A two-dimensional donor with Rashba coupling, in a Zeeman field

In effective atomic units, H = ½p² + 3(σ_xp_y − σ_yp_x) − ½σ_z − 1/r, with Pauli matrices σ. Enclose E, the lowest level with J_z = L_z + σ_z/2 = 1/2, in the 2D continuum.

Bounds, including intermediate ones, are rounded outwards (lower ones down, upper ones up), and each ε up to which W ≥ 0 is proved is rounded down. Gaps and percentages come from the printed numbers.

Without the attraction, H₀ has the lowest band ½p² − √((3p_y)² + (3p_x)² + 0.5²). At its minimum the spin makes an angle with the field whose cosine is 1/18, and the energy is E₀ = −3²/2 − 0.5²/18 = −325/72.

Absorbing the coupling into a matrix gauge field costs at most (9 + 9)/2, so the diamagnetic inequality gives E ≥ −2 − 9 − 0.5 = −11.5. Giving 0.195p² to the attraction puts its lowest level in this sector, n = 1/2, at −2/0.39. Then the band of H₀ − 0.195p² starts at −3²/1.22 − 0.61·0.5²/18 ≥ −7.386. Together, E ≥ −12.515. From above, the trial function e^(−λr) with n, m, spin = 1/2, 0, ↑ has ⟨H⟩ = 0.5λ² − 2λ − 0.5, and λ = 2 gives E ≤ −2.5.

To prove E ≥ ε, show that H − ε has no negative eigenvalue. For a share t of the kinetic energy, write H − ε = [t(p² + λ²)/2 − 1/r] + W. The bracket is diagonal in the Sturmians, which are Coulomb functions with the common exponent λ and ⟨1/r⟩ = 1. Its entries are tλn − 1, with n = radial nodes + |m| + ½, so only the first few are negative. If W ≥ 0, then W ≥ WP(PWP)⁻¹PW for any projector P (Aronszajn), and with P on a few Sturmians that leaves a finite matrix. For one function φ, with w = ⟨s, Wφ⟩ on each Sturmian s, the determinant changes sign, so that one negative eigenvalue is lifted, if ⟨φ, Wφ⟩ + Σw²/(tλn − 1) < 0. Sturmians left out of a table have w = 0.

Take t = 0.29, λ = 4.5 and ε = −9.5. Then the band of H₀ − 0.145p² starts at −3²/1.42 − 0.71·0.5²/18 ≥ −6.34789. That is at least ε + tλ²/2 = −6.56375, so W ≥ 0. For the single Sturmian φ with n, m, spin = 1/2, 0, ↑,
  Wφ = [1.5975/r − 0.625 + 3(σ_xp_y − σ_yp_x) − ½σ_z]φ.
The table has each operator's element between s and φ at λ = 1. By scaling, w is their sum with the weights −0.625/4.5 ≈ −0.13889, 3 and −0.5/4.5 ≈ −0.11111, plus 1.5975 for s = φ.
s (n, m, spin) | overlap | σ_xp_y − σ_yp_x | σ_z | w | tλn − 1 | w²/(tλn − 1)
1/2, 0, ↑ | 1/2 | 0 | 1/2 | 1.4725 | −0.3475 | −6.2396
3/2, 0, ↑ | −1/2 | 0 | −1/2 | 0.12500 | 0.9575 | 0.016319
3/2, 1, ↓ | 0 | √2/2 | 0 | 2.1213 | 0.9575 | 4.6996
The last column and ⟨φ, Wφ⟩ = 1.4725 add up to −0.051 < 0. That lifts the bracket's only negative entry, so E ≥ −9.5.

A mixture φ = Σ c·s does better, at t = 0.27, λ = 4 and ε = −8.4. Then the band of H₀ − 0.135p² starts at −3²/1.46 − 0.73·0.5²/18 ≥ −6.17453. That covers ε + tλ²/2 = −6.24. With ⟨X⟩ for ⟨s, Xφ⟩ at λ = 4,
  w = ⟨s, Wφ⟩ = 2.92·n·c + 0.4⟨1⟩ + 3⟨σ_xp_y − σ_yp_x⟩ − 0.5⟨σ_z⟩.
s (n, m, spin) | c | ⟨1⟩ | ⟨σ_xp_y − σ_yp_x⟩ | ⟨σ_z⟩ | w | tλn − 1 | w²/(tλn − 1)
1/2, 0, ↑ | 15 | 1.875 | −4.243 | 1.875 | 8.984 | −0.46 | −175.5
3/2, 0, ↑ | 0 | −1.625 | 0 | −1.625 | 0.1625 | 0.62 | 0.043
3/2, 1, ↓ | −6 | −2.2500 | 11.314 | 2.2500 | 5.637 | 0.62 | 51.25
5/2, 0, ↑ | −1 | −0.62500 | 4.2426 | −0.62500 | 5.490 | 1.7 | 17.73
5/2, 1, ↓ | 0 | 1.299 | 0 | −1.299 | 1.169 | 1.7 | 0.80
7/2, 0, ↑ | 0 | 0.3750 | 0 | 0.3750 | −0.03750 | 2.78 | 5.1e-4
7/2, 1, ↓ | 0 | 0 | −1.732 | 0 | −5.196 | 2.78 | 9.712
Here Σ cw = 95.45 and the last column sums to −95.96. Their total is negative, so E ≥ −8.4.

Now P takes all Sturmians with n ≤ N. The upper bound is Rayleigh–Ritz's in the same shells, with its own λ, and both are checked in interval arithmetic.
N | functions | λ | t | lower | upper | gap/binding | seconds, given λ
1/2 | 1 | 4.5 | 0.29 | −9.5 | −2.5 | 1.8 | 0.008
3/2 | 3 | 4 | 0.285 | −8.60 | −7.64 | 0.25 | 0.01
5/2 | 5 | 4 | 0.27 | −8.386 | −8.12 | 0.070 | 0.009
9/2 | 9 | 4 | 0.268 | −8.3079 | −8.2955 | 0.0033 | 0.01
13/2 | 13 | 4 | 0.268 | −8.30411 | −8.30354 | 1.5e-4 | 0.01
19/2 | 19 | 4 | 0.268 | −8.3039285 | −8.3039235 | 1.3e-6 | 0.01
27/2 | 27 | 4 | 0.26 | −8.3039269307 | −8.3039269207 | 2.6e-9 | 0.009
The binding energy obeys 3.7900380318 ≤ E₀ − E ≤ 3.7900380419, and relative gaps use its lower end. The earlier lower bounds fall short of the best upper one by 84% (diamagnetic inequality), 111% (shared kinetic energy), 32% (one-function projection) and 2.5% (mixture).

Perturbation theory from −2 adds −0.5 at first order, and −9 (|m| = 1) at second order. Its total, −11.50, is below the best lower bound by 84% of the binding energy.

At N = 13/2 and λ = 4, a small t leaves more Sturmians with tλn < 1, and a large t makes W ≥ 0 fail sooner:
t | 1/(tλ) | W ≥ 0 is proved up to ε = | lower
0.03 | 8.33 | −4.893 | none found
0.07 | 3.57 | −5.412 | −8.3090
0.1 | 2.50 | −5.813 | −8.3064
0.268 | 0.933 | −8.302 | −8.30411
0.53 | 0.472 | −13.821 | −13.83

The best Ritz function's moments (uncertified), with the first trial's in brackets, are ⟨1/r⟩ ≈ 5.62 (4.00), ⟨r⟩ ≈ 0.330 (0.500), ⟨σ_xp_y − σ_yp_x⟩ ≈ −3.58 (0) and ⟨σ_z⟩ ≈ 0.258 (1.00). The weights of abs(m) = 0 and 1 are 0.6289 and 0.3711.

Other levels, bounded the same way:
sector | level | lower | upper | level − E ≥ | ≤
J_z = −1/2 | 1 | −8.0952 | −8.0951 | 0.2087 | 0.2089
J_z = 3/2 | 1 | −5.7927 | −5.7926 | 2.5112 | 2.5114
J_z = −3/2 | 1 | −5.7586 | −5.7585 | 2.5453 | 2.5455

Varying the Zeeman field:
Zeeman field | E₀ | binding at least | at most
0 | −4.5 | 3.6871 | 3.6872
0.25 | −1297/288 | 3.7390 | 3.7391
0.5 | −325/72 | 3.7900 | 3.7901
1 | −41/9 | 3.8891 | 3.8892
2 | −85/18 | 4.0730 | 4.0731